Choosing moments to bound the energy of a 15-site piece of the square lattice in the attractive Hubbard model

The sites, with one orbital each, lie on a square grid:

 1   2
 3   4   5   6
     7       8   9
    10  11  12  13
        14  15

The 18 nearest-neighbour bonds are 1–2, 3–4–5–6, 8–9, 10–11–12–13, 14–15, 1–3, 2–4, 4–7, 6–8, 7–10, 8–12, 9–13, 11–14 and 12–15. The Hamiltonian is H = −t Σ hᵢⱼ + U Σ nᵢ↑nᵢ↓, where hᵢⱼ = Σσ (c†ᵢσ cⱼσ + h.c.) hops along a bond. Here t = 1 and U = −6, so energies are in units of t.

E₀ is the lowest energy of this finite lattice model with 14 electrons. Which of 10 families of constraints raise a lower bound on it most cheaply?

Bounds are rounded outwards (lower ones down, upper ones up). Unless stated otherwise, gaps and percentages come from the printed numbers.

The one-electron levels are ±2.607, ±2.326, ±1.732, ±1.261, ±1, ±0.453 and 0 (three times), so 14 free electrons leave an open shell, with two in the three orbitals at 0, at a total of −18.76. With the interaction, the best determinant found gives E₀ ≤ −47.642, and a matrix-product state of bond dimension 200 gives E₀ ≤ −48.860. Their difference, 1.218, serves as the correlation energy.

A ground state makes the matrix ⟨A†B⟩ positive semidefinite for A, B in any list of operators, and has ⟨A†(Σnᵢ − 14)⟩ = 0, so the least ⟨H⟩ under these conditions is a lower bound. The first list has 1, cᵢσ, nᵢ, nᵢ↑nᵢ↓, cᵢ↑cᵢ↓, the spins Sᵢ and their adjoints. Averaging over spin rotations and the four permutations of the sites that preserve H leaves 376 unknown moments, and the bound is −60.758, which up to rounding is the free value plus U for seven pairs. No state has the optimal moments found. They make site 4 empty, single and double with probabilities p₀ = 0.500, p₁ = 0.000 and p₂ = 0.500, for which Cauchy–Schwarz limits √(⟨h₂₄⟩² + ⟨h₃₄⟩² + ⟨h₄₅⟩² + ⟨h₄₇⟩²) to √(8p₁)(√p₀ + √p₂) = 0.00, yet they have √(0.685² + 0.685² + 1.121² + 1.121²) = 1.86.

At site 8 the equations of motion are
  [c₈↑, H] = −c₆↑ − c₉↑ − c₁₂↑ − 6n₈↓c₈↑,
  [n₈↓c₈↑, H] = −6n₈↓c₈↑ − (n₈↓c₆↑ − S⁻₈c₆↓ + c†₆↓c₈↑c₈↓) − (n₈↓c₉↑ − S⁻₈c₉↓ + c†₉↓c₈↑c₈↓) − (n₈↓c₁₂↑ − S⁻₈c₁₂↓ + c†₁₂↓c₈↑c₈↓).
They suggest some of these 10 candidates, each taken together with adjoints, spin-rotated images and i ↔ j:
- Hubbard operators: nᵢ↓cᵢ↑ on the 15 sites
- bond hops: c†ᵢσ cⱼσ′ on the 18 bonds
- bond pairs: cᵢσ cⱼσ′ on the 18 bonds
- spin-dressed electrons: Sᶻᵢcⱼ↑ + S⁻ᵢcⱼ↓ on the 18 bonds
- charge-dressed electrons: nᵢcⱼ↑ on the 18 bonds
- pair-dressed holes: c†ⱼ↓cᵢ↑cᵢ↓ on the 18 bonds
- spin twists: Sᵢ×Sⱼ on the 18 bonds
- assisted hops: Σσ (nᵢ,−σ − ½)c†ᵢσ cⱼσ on the 18 bonds
- distant charge dressings: nᵢcₖ↑ on the 23 pairs i, k two bonds apart
- three-site density matrices: ρ ⪰ 0 on the 29 connected triples

Each round tries every candidate left. The table gives the share of the remaining gap that it closes, and in brackets the moments that it adds. Of those that close at least 2% and a third of the round's largest share, the best per added moment is kept. A row ends when its family is kept, and too large means over 3500 moments. Nothing tried in round 5 reaches 2%, so we stop there. Figures for sets whose bounds aren't printed use unrounded values.

candidate | round 1 | round 2 | round 3 | round 4 | round 5
Hubbard operators | 85% (150)
bond hops | 72% (567) | 0% (549) | 13% (420) | 7% (420) | 1% (420)
bond pairs | 0% (252) | 0% (234) | 0.3% (175) | 1% (175) | 0% (175)
spin-dressed electrons | 48% (475) | 10% (648) | 28% (492) | 25% (877) | too large
charge-dressed electrons | 0% (473) | 15% (646) | 23% (490) | 45% (877)
pair-dressed holes | 0% (455) | 11% (637) | 29% (492)
spin twists | 0% (67) | 0% (67) | 4% (51) | 4% (51) | <0.1% (51)
assisted hops | 51% (985) | 0% (945) | 9% (692) | 3% (692) | too large
distant charge dressings | 0% (670) | 12% (863) | 6% (809) | 12% (1336) | too large
three-site density matrices | 71% (1020) | 28% (958)

round | added | moments | largest block | seconds for the kept set | E₀ ≥ | gap/correlation energy
1 | Hubbard operators | 526 | 18 | 0.1 | −50.677 | 149%
2 | three-site density matrices | 1484 | 18 | 1.8 | −50.165 | 107%
3 | pair-dressed holes | 1976 | 36 | 4.4 | −49.789 | 76%
4 | charge-dressed electrons | 2853 | 54 | 9.9 | −49.374 | 42%

The charge-dressed electrons work together with the Hubbard operators: they raise the bound by under 0.001 in round 1, but by 0.279 in round 2. Once the Hubbard operators are in, the gain from bond hops falls from 8.549 to under 0.001. Leaving one family out of the final set multiplies its gap by 3.1 (Hubbard operators), 1.19 (three-site density matrices), 1.96 (pair-dressed holes) and 1.81 (charge-dressed electrons).

Here are some uncertified moments of the optima found, beside the symmetry-averaged trial state's. Spin correlations are left out where the energy needn't fix them yet.

moment | round 1 | round 2 | round 4 | trial state
⟨n₁⟩ | 1.018 | 1.058 | 1.106 | 1.242
⟨n₂⟩ | 0.825 | 0.688 | 0.689 | 0.581
⟨n₄⟩ | 1.035 | 1.044 | 1.068 | 1.240
⟨n₅⟩ | 0.902 | 0.917 | 0.895 | 0.706
⟨n₆⟩ | 0.975 | 0.992 | 1.029 | 1.206
⟨n₈⟩ | 0.949 | 0.966 | 0.906 | 0.727
⟨n₉⟩ | 0.934 | 0.948 | 0.996 | 1.200
⟨n₁↑n₁↓⟩ | 0.454 | 0.478 | 0.498 | 0.568
⟨n₂↑n₂↓⟩ | 0.366 | 0.293 | 0.295 | 0.243
⟨n₄↑n₄↓⟩ | 0.429 | 0.435 | 0.447 | 0.538
⟨n₅↑n₅↓⟩ | 0.396 | 0.401 | 0.387 | 0.296
⟨n₆↑n₆↓⟩ | 0.429 | 0.429 | 0.452 | 0.544
⟨n₈↑n₈↓⟩ | 0.405 | 0.413 | 0.383 | 0.297
⟨n₉↑n₉↓⟩ | 0.416 | 0.422 | 0.445 | 0.548
⟨h₁₂⟩ | 0.831 | 0.741 | 0.762 | 0.733
⟨h₂₄⟩ | 0.678 | 0.656 | 0.577 | 0.570
⟨h₄₅⟩ | 0.774 | 0.801 | 0.727 | 0.639
⟨h₅₆⟩ | 0.901 | 0.849 | 0.881 | 0.847
⟨h₆₈⟩ | 0.844 | 0.906 | 0.796 | 0.710
⟨h₈₉⟩ | 0.756 | 0.727 | 0.662 | 0.627
⟨h₈,₁₂⟩ | 0.648 | 0.667 | 0.581 | 0.549
⟨S₁·S₂⟩ | – | −0.038 | −0.041 | −0.037
⟨S₂·S₄⟩ | – | −0.036 | −0.026 | −0.026
⟨S₄·S₅⟩ | – | −0.042 | −0.038 | −0.031
⟨S₅·S₆⟩ | – | −0.043 | −0.048 | −0.045
⟨S₆·S₈⟩ | – | −0.054 | −0.043 | −0.036
⟨S₈·S₉⟩ | – | −0.038 | −0.032 | −0.030

With the multipliers checked in interval arithmetic, the families kept give −49.374 ≤ E₀ ≤ −48.860. For other values of U, here is the bracket with the first list and Hubbard operators, and the share of it that one more family closes.

U | −8 | −2 | 1 | 2 | 4 | 8 | 16
E₀ ≤ | −61.435 | −26.846 | −15.910 | −13.564 | −10.234 | −7.063 | −4.841
E₀ ≥ | −63.172 | −27.922 | −16.498 | −14.783 | −12.392 | −9.779 | −7.691
bond hops | 0% | 0% | 0% | 0% | 0% | 0% | 0%
bond pairs | 0% | 0% | 0% | 0% | 0% | 0% | 0%
spin-dressed electrons | 9% | 9% | 50% | 48% | 43% | 44% | 46%
charge-dressed electrons | 16% | 10% | 4% | 5% | 6% | 9% | 22%
pair-dressed holes | 13% | 6% | 3% | 2% | 1% | 1% | 1%
spin twists | 0% | 0% | 0% | 0% | 0% | 0% | 0%
assisted hops | 0% | 0% | 0% | 0% | 0% | 2% | 28%
distant charge dressings | 10% | 20% | 20% | 15% | 9% | 7% | 10%
three-site density matrices | 31% | 19% | 32% | 31% | 33% | 44% | 61%